Delsarte–Yudin bounds for 6 pure states on ℂP³ with the image-screened repulsion 1/r − 1/√(r² + 1)

N = 6 pure states of a system with 4 levels act as classical particles. Unit vectors x and y have the distance r = √(1 − |⟨x,y⟩|²). The energy E sums 1/r − 1/√(r² + 1) over all 15 pairs, and E₀ is its minimum.

Bounds are rounded outwards (lower ones down, upper ones up). Gaps come from the printed bounds.

Write 1/r − 1/√(r² + 1) as f(t), with t = |⟨x,y⟩|². The zonal polynomials of ℂP³ are P₁ = (4t − 1)/3, P₂ = (15t² − 10t + 1)/6, P₃ = (56t³ − 63t² + 18t − 1)/10, P₄ = (210t⁴ − 336t³ + 168t² − 28t + 1)/15, … By the addition theorem, each structure factor S_k = 1 + (1/3) Σ_pairs P_k(t) is a sum of squares. For h = Σ c_k P_k,
E = 18 c₀ − 3 h(1) + Σ_pairs (f − h) + 3 Σ_(k≥1) c_k S_k,
so E₀ ≥ 18 c₀ − 3 h(1) if h ≤ f and c₁, c₂, … ≥ 0.

Where should h touch f? The uniform moments are ⟨t^j⟩ = 1/4, 1/10, … If S₁ to S_m vanished, a particle's 5 partners would have Σ t^j = 6⟨t^j⟩ − 1 = 1/2, −2/5, … up to j = m. Rule m, the Gauss or Radau quadrature for these sums, puts w partners at each root t of a polynomial. As f's derivatives are nonnegative, its Hermite interpolant there is an h ≤ f. Each has c_k ≥ 0, and proves E₀ ≥ 3 Σ w f. The last column is the rule's own 1 + Σ w P_(m+1)(t), which no real configuration can make negative. All entries are calculated from the unrounded t and w.
m | polynomial | t (w) | f(t) | lower bound | S_(m+1)
1 | 10t − 1 | 1/10 (5) | 0.3286 | 4.9292 | 1.1
At m = 2, the rule has a root outside (0, 1). Rule 1 has S₃ = 1.1, S₄ = 0.86, S₅ = 1.1, S₆ = 0.95, S₇ = 1.0, and nothing negative up to k = 12, so by duality those degrees add nothing.

The tangent at t = 0.1 is, to 5 decimals,
h = 0.32862 + 0.39469(t − 0.1)
= 0.28915 + 0.39469t
= 0.38782 + 0.29602 P₁.
Here f − h = (t − 0.1)² f⁽²⁾(ξ)/2 ≥ 0, h(1) = 0.68384 and E₀ ≥ 4.929.

The best of 1000 numerical descents has, numerically, the same distances around every particle. Its pairs lie at t = 0.057 (×6), 0.119 (×6), 0.152 (×3), where f = 0.3122, 0.3362, 0.3502 (at the unrounded t). Its verified energy gives 4.9292 ≤ E₀ ≤ 4.9411. Random positions average 6.603, so the correlation energy (the amount that the upper bound saves) is 1.662. Relative to the correlation energy, the gap is 0.72% at degree 1.

Of the remaining gap of 0.0119, Σ (f − h) supplies 75.1% (all shares are uncertified, and from unrounded values). Here the trial's pairs are assigned to the relaxed optimum's nearest shell in t:
r | partners, relaxed | partners, trial | share of gap
0.949 | 5.00 | 5 | 75.1%
The S_k supply 24.9%. Forbidding P_k at degree 1 adds the last column to the relative gap. A 0 means zero within the solvers' tolerance.
k | c_k | relaxed S_k | trial S_k | share of gap | loss
1 | 0.296 | 0 | 0.0033 | 24.9% | 32%

No slack term can exceed the gap, so a ground state has every r ≥ 0.86 (by interval bounds on the last f − h; the trial's least is 0.921) and S₁ ≤ 0.0119/(3c₁) ≤ 0.014.